How strongly is ⁷⁹Br⁻–²⁰Ne bound?

Let ρ = r/(4 Å) > 0 be the scaled separation in ⁷⁹Br⁻–²⁰Ne, and u = 1/ρ. At rotational quantum number J, in cm⁻¹,

H = −B d²/dρ² + BJ(J + 1)u² + V, B = 0.06606, V = −117.4u⁴ + 218.8u⁶ − 942u⁸ + 1232.7u¹⁰ − 589.9u¹² + 106.6u¹⁴.

B belongs to the reduced mass 15.95 daltons. V was fitted to counterpoise-corrected CCSD(T) energies in a diffuse triple-zeta basis from 3.4 to 7.9 Å (rms error 0.08% of the depth), so its coefficients are not the true long-range constants. The rounded numbers define H, whose continuum starts at 0.

Bound the lowest energy E at J = 0, and find the highest J at which H has a negative eigenvalue. All claims are about this model, not about experiment.

Bounds, including the tabulated min U and any figure marked "at least" or "at most", are rounded outwards (lower ones down, upper ones up). The percentages below come from the printed numbers.

V is lowest at u = 0.9897 (r = 4.042 Å), so E ≥ −91.45. The harmonic quantum there is 23.60. For any W(u), H = B(−d/dρ + W)(d/dρ + W) + U at J = 0, with U = V − 0.06606(W² + u² dW/du), so E ≥ min U. The wall 106.6u¹⁴ keeps U bounded below only if W has degree at most 7, with a top coefficient of at most 40.2 in size. With a constant and one power, the bounds and their slack (the distance to the best upper bound below, −80.08700) are:

W | min U | slack/zero-point energy (11.4)
36 − 37u | −89.1 | 79%
36 − 38u² | −86.7 | 58%
35.7 − 39u³ | −84.4 | 38%
35.2 − 39u⁴ | −82.0 | 17%
30 − 33.7u⁵ | −81.5 | 12%
20 − 22.3u⁶ | −83.7 | 32%
13 − 14.3u⁷ | −85.7 | 49%

The best of these has U ≈ −59.454 − 117.400u⁴ + 133.573u⁵ + 229.931u⁶ − 942.000u⁸ + 1157.676u¹⁰ − 589.900u¹² + 106.600u¹⁴, with minima −81.45 at u = 0.97 and −76.44 at u = 1.38. Each row below adds the power for which the search found the highest bound (the time is for its last solution alone):

added | W | min U | slack | time
u⁷ | 34.778 − 45.06u⁵ + 5.77u⁷ | −80.39 | 2.7% | 200 ms
u | 26.79436 + 14.11693u − 57.52804u⁵ + 12.00294u⁷ | −80.0885 | 0.013% | 400 ms
u⁶ | 23.1148 + 20.76378u − 80.15384u⁵ + 31.1302u⁶ + 0.5302u⁷ | −80.08798 | 0.0086% | 200 ms

From above, ρ^179 exp(−173.6ρ) has ⟨uⁿ⟩ = 347.2ⁿ(358 − n)!/358!. Its kinetic energy is 5.5766 and ⟨V⟩ = −105.6227 + 189.8970 − 797.6848 + 1030.1578 − 492.1250 + 89.8087, so E ≤ −79.992. With the same exponential, Ritz's method gives −80.0854 with ρ^178 to ρ^181 and −80.08700 with ρ^176 to ρ^185. The dissociation energy of ⁷⁹Br⁻–²⁰Ne thus lies in [80.08700, 80.08798] cm⁻¹, at least 87.5% of the well's depth. The harmonic level, min V plus half the quantum or −79.65, is too high by at least 0.43.

Rotation unbinds the pair once 0.06606J(J + 1) + U/u² ≥ 0 everywhere. With W = 0, V/u² ≥ −98.422, which rules out J ≥ 39. With W = 35.9u − 47u⁴,

U/u² ≈ −87.5103 − 117.4000u² + 235.3454u³ + 218.8000u⁴ − 1087.9265u⁶ + 1232.7000u⁸ − 589.9000u¹⁰ + 106.6000u¹² ≥ −91.0538,

and 0.06606·37·38 = 92.88036 rules out J ≥ 37. At J = 36, 60 powers of ρ give an energy of at most −1.51. So the last bound rotational level of ⁷⁹Br⁻–²⁰Ne has J = 36.

Gaps and ratios use the printed bounds unless stated. Intermediate decimals and uncertified values are each rounded from full precision, but the harmonic level uses the printed min V and quantum. The final lower bound is that of the W with 5 adjustable terms.